Moment bounds for a tetrahedron of two-orbital ions with 12 electrons

The cluster has eight orbitals and 12 electrons, with model parameters in eV:
- ions A, B, C and D: orbitals a and b at ε = 0, with b raised by 0.5; U = 1.5, J = 0.3
Each atom has Σ εᵢnᵢ + U Σ nᵢ↑nᵢ↓, plus Kanamori's (U − 5J/2)nᵢnⱼ − 2J Sᵢ·Sⱼ + J(c†ᵢ↑c†ᵢ↓cⱼ↓cⱼ↑ + h.c.) for each pair of its orbitals. The hopping −t Σσ (c†ᵢσ cⱼσ + h.c.) has t = 0.8 for A(a)–B(a), B(a)–C(a), C(a)–D(a), A(a)–D(a), A(a)–C(a) and B(a)–D(a).

E(S) is this finite model's lowest energy with total spin S, measured from 14 eV, the rounded minimum without hopping. Do high-degree operators on single atoms or bilinears between atoms give the better lower bound?

Bounds are rounded outwards (lower ones down, upper ones up, after a tiny safety margin that can shift even round values). Gaps and percentages come from the printed numbers, and those marked ≤ are rounded up.

Writing n(s) for n electrons with spin s, the interacting atoms have these lowest energies at and near their fillings:
- A, B, C and D: 2(0) at 1.417; 2(1) at 1.1; 3(1/2) at 3.5; 4(0) at 7

Without hopping, a lowest state has 3(1/2) on A, 3(1/2) on B, 3(1/2) on C and 3(1/2) on D, at 3.5 + 3.5 + 3.5 + 3.5. With it, numerical eigenvectors give E(0) ≤ −0.33629, E(1) ≤ −0.32987 and E(2) ≤ −0.47309. For certified lower bounds we minimize ⟨H⟩ over symmetric moments that make ⟨X†Y⟩ positive semidefinite for X and Y in one list for the whole cluster, in a state annihilated by Σnᵢ − 12, by the total Sᶻ − S and S⁺, and by operators that lead to an impossible sector. The list always has 1, c, c† and the bilinears within each atom.

One route adds the bilinears between atoms, which gives the D, Q and G conditions. The other makes each interacting atom's density matrix positive, and adds the spin-½ parts of its cubic operators c†cc and quintic ones c†c†ccc, with adjoints, in which just one orbital, a hopping one, appears an odd number of times. For example, with A's orbitals numbered in order, the commutator of c₁↑ with that atom's energy is 1.5n₁↓c₁↑ + 0.6n₂↑c₁↑ + 0.9n₂↓c₁↑ − 0.3S⁻₂c₁↓ + 0.3c†₁↓c₂↓c₂↑. Spin dressing adds Sᶻc↑ + S⁻c↓, with an ion's spin and another atom's hopping electron.

constraints | moments for each S | seconds | E(0) ≥ | E(1) ≥ | E(2) ≥ | gap/|E(2)|
atomic density matrices | 20, 35, 35 | 0.2 | −1.201 | −1.201 | −0.901 | 90%
those + cubic | 34, 63, 63 | 0.5 | −0.806 | −0.702 | −0.5064 | 7.0%
those + cubic + quintic | 64, 123, 123 | 0.5 | −0.802 | −0.702 | −0.5064 | 7.0%
DQG | 28, 53, 53 | 0.4 | −0.546 | −0.498 | −0.5026 | 6.2%
DQG + atomic density matrices | 31, 58, 58 | 0.7 | −0.546 | −0.498 | −0.5026 | 6.2%
both routes | 71, 138, 138 | 1.5 | −0.546 | −0.498 | −0.47310 | ≤0.01%
both + spin dressing | 90, 180, 180 | 3.0 | −0.442 | −0.482 | −0.47310 | ≤0.01%

For the quintet, which hopping takes down to −0.473 eV, the two routes do about equally well. The trial states put the singlet 136.8 meV above the quintet, and the table proves at least 31.09 meV. These are some uncertified optimal moments for S = 2, each rounded on its own, where a hop is Σσ (c†c + h.c.).

mean of | first row | with cubic | DQG | last row | trial state, symmetrized
electrons in A(a) | 1.250 | 1.294 | 1.257 | 1.250 | 1.250
electrons in A(b) | 1.750 | 1.706 | 1.743 | 1.750 | 1.750
spin squared on A | 0.750 | 0.819 | 0.822 | 0.834 | 0.834
hop A(a)–B(a) | 0.500 | 0.468 | 0.487 | 0.495 | 0.495
spin product of A and B | 0.250 | 0.227 | 0.226 | 0.222 | 0.222

Scaling every hopping changes the comparison as follows, leaving out rows with a trial energy above −0.005 eV.

S | factor | E(S) ≤ | with cubic | gap | DQG | gap
0 | 2 | −3.4207 | −3.981 | 16% | −3.4323 | 0.34%
0 | 4 | −9.7521 | −10.371 | 6.3% | −9.7560 | 0.040%
1 | 2 | −3.35766 | −3.492 | 4.0% | −3.35768 | ≤0.01%
1 | 4 | −9.71476 | −9.7427 | 0.29% | −9.71477 | ≤0.01%
2 | 2 | −2.8610 | −2.8676 | 0.23% | −2.8735 | 0.44%
2 | 4 | −7.6553 | −7.6578 | 0.033% | −7.6612 | 0.077%